Testing second-order perturbation theory for a quadratic-plus-sextic potential in two dimensions

(a) A particle in two dimensions has H = −∇² + V with V = r⁶/80 + r² (ħ²/2m = 1). E₀ is its lowest energy with angular momentum ℓ = 3. Let C be the energy through second order in P = r⁶/80. First order is too high and the second-order term is negative, which suggests E₀ ≥ C. Prove or refute this.
(b) As in (a), with V = r⁶/40 + r² and P = r⁶/40.

Bounds are rounded outwards (lower ones down, upper ones up), and in the proof C is rounded towards E₀. Gaps and percentages come from the rounded numbers as printed.

(a) Writing ψ = r³e^(3iθ)f(r) makes f a radial function in 8 dimensions, with ∇²f = f″ + 7f′/r and weight r⁷.

Without P the state is φ = e^(−r²/2), at energy 8. Averaging over the normalized φ², ⟨rⁿ⁺²⟩/⟨rⁿ⟩ = (n + 8)/2, so ⟨r²⟩ = 4, ⟨r⁴⟩ = 20, ⟨r⁶⟩ = 120, ⟨r⁸⟩ = 840, ⟨r¹⁰⟩ = 6720 and ⟨r¹²⟩ = 60480. Then the first order is ⟨r⁶/80⟩ = 3/2. The correction gφ solves −∇²g + 2rg′ = 3/2 − r⁶/80, and matching powers gives g = −r⁶/960 − 3r⁴/320 − 3r²/32. The second order is
  ⟨g(P − 3/2)⟩ = ⟨−r¹²/76800 − 3r¹⁰/25600 − 3r⁸/2560 + r⁶/640 + 9r⁴/640 + 9r²/64⟩ = −63/80 − 63/80 − 63/64 + 3/16 + 9/32 + 9/16 = −489/320
so C = 8 + 3/2 − 489/320 = 2551/320 < 7.9719.

For real W(r), integrating ‖f′ + Wf‖² by parts gives H = A†A + U, with A = d/dr + W and U = V + div W − W², where div W = W′ + 7W/r (it is enough to treat f that vanish near r = 0). As A†A ≥ 0, E₀ ≥ inf U, and a number lies under U if the difference can be written with no negative term. With W = ar, U = r⁶/80 + (1 − a²)r² + 8a, and inf U is largest near a = 1.19. For W = 5r/4,
  div W = 10 and W² = 25r²/16
  U = r⁶/80 − 9r²/16 + 10
  U − 42/5 = r⁶/80 − 9r²/16 + 8/5 = (r² − 4)²(r²/80 + 1/10) + 3r²/80 ≥ 0
so E₀ ≥ 42/5 = 8.4. That exceeds C, so the claim is true here.

Upper bound. The mean energy of any trial state is at least E₀. The state f = e^(−ar²/2) has ⟨rⁿ⁺²⟩/⟨rⁿ⟩ = (n + 8)/(2a), and kinetic energy 4a. So ⟨H⟩ = 4a + 3/(2a³) + 4/a, which has a minimum near a = 1.29, and a = 4/3 gives E₀ ≤ 16/3 + 81/128 + 3 = 3443/384 < 8.9662.

A more flexible state does better. Take f = (1 + 2r²/5)φ with φ = e^(−4r²/5), so that f′/φ = −16r³/25 − 4r/5. Averaging over the normalized φ², ⟨rⁿ⁺²⟩/⟨rⁿ⟩ = 5(n + 8)/16, so ⟨r²⟩ = 5/2, ⟨r⁴⟩ = 125/16, ⟨r⁶⟩ = 1875/64, ⟨r⁸⟩ = 65625/512 and ⟨r¹⁰⟩ = 328125/512. Then
  norm = ⟨4r⁴/25 + 4r²/5 + 1⟩ = 5/4 + 2 + 1 = 17/4
  kinetic = ⟨256r⁶/625 + 128r⁴/125 + 16r²/25⟩ = 12 + 8 + 8/5 = 108/5
  potential = ⟨r¹⁰/500 + r⁸/100 + 69r⁶/400 + 4r⁴/5 + r²⟩ = 2625/2048 + 2625/2048 + 5175/1024 + 25/4 + 5/2 = 2095/128
and E₀ ≤ (108/5 + 2095/128)/(17/4) = 24299/2720 < 8.9335.

So 8.4000 ≤ E₀ ≤ 8.9335, a gap of 6.0% of the height above the bottom of the well. Numerically (uncertified) E₀ ≈ 8.92792. On the same scale the lower bound misses it by 5.9%, and the upper bounds 8.9662 and 8.9335 by 0.43% and 0.063%. C ≈ 7.97188 lies below the numerical E₀ by 11% of that scale.

(b) Without P the state is φ = e^(−r²/2), at energy 8. Averaging over the normalized φ², ⟨rⁿ⁺²⟩/⟨rⁿ⟩ = (n + 8)/2, so ⟨r²⟩ = 4, ⟨r⁴⟩ = 20, ⟨r⁶⟩ = 120, ⟨r⁸⟩ = 840, ⟨r¹⁰⟩ = 6720 and ⟨r¹²⟩ = 60480. Then the first order is ⟨r⁶/40⟩ = 3. The correction gφ solves −∇²g + 2rg′ = 3 − r⁶/40, and matching powers gives g = −r⁶/480 − 3r⁴/160 − 3r²/16. The second order is
  ⟨g(P − 3)⟩ = ⟨−r¹²/19200 − 3r¹⁰/6400 − 3r⁸/640 + r⁶/160 + 9r⁴/160 + 9r²/16⟩ = −63/20 − 63/20 − 63/16 + 3/4 + 9/8 + 9/4 = −489/80
so C = 8 + 3 − 489/80 = 391/80 < 4.888.

With W = ar, U = r⁶/40 + (1 − a²)r² + 8a, and inf U is largest near a = 1.31. For W = 4r/3,
  div W = 32/3 and W² = 16r²/9
  U = r⁶/40 − 7r²/9 + 32/3
  U − 481/54 = r⁶/40 − 7r²/9 + 95/54 = (r² − 10/3)²(r²/40 + 19/120) + r⁴/120 ≥ 0
so E₀ ≥ 481/54 > 8.907. That exceeds C, so the claim is true here.

Upper bound. The state f = e^(−ar²/2) has ⟨rⁿ⁺²⟩/⟨rⁿ⟩ = (n + 8)/(2a), and kinetic energy 4a. So ⟨H⟩ = 4a + 3/a³ + 4/a, which has a minimum near a = 1.44, and a = 3/2 gives E₀ ≤ 6 + 8/9 + 8/3 = 86/9 < 9.556.

A more flexible state does better. Take f = (1 + 3r²/8)φ with φ = e^(−7r²/8), so that f′/φ = −21r³/32 − r. Averaging over the normalized φ², ⟨rⁿ⁺²⟩/⟨rⁿ⟩ = 2(n + 8)/7, so ⟨r²⟩ = 16/7, ⟨r⁴⟩ = 320/49, ⟨r⁶⟩ = 7680/343, ⟨r⁸⟩ = 30720/343 and ⟨r¹⁰⟩ = 983040/2401. Then
  norm = ⟨9r⁴/64 + 3r²/4 + 1⟩ = 45/49 + 12/7 + 1 = 178/49
  kinetic = ⟨441r⁶/1024 + 21r⁴/16 + r²⟩ = 135/14 + 60/7 + 16/7 = 41/2
  potential = ⟨9r¹⁰/2560 + 3r⁸/160 + 53r⁶/320 + 3r⁴/4 + r²⟩ = 3456/2401 + 576/343 + 1272/343 + 240/49 + 16/7 = 33640/2401
and E₀ ≤ (41/2 + 33640/2401)/(178/49) < 9.501.

So 8.907 ≤ E₀ ≤ 9.501, a gap of 6.3% of the height above the bottom of the well. Numerically (uncertified) E₀ ≈ 9.4868. On the same scale the lower bound misses it by 6.1%, and the upper bounds 9.556 and 9.501 by 0.73% and 0.15%. C = 4.8875 lies below the numerical E₀ by 48% of that scale.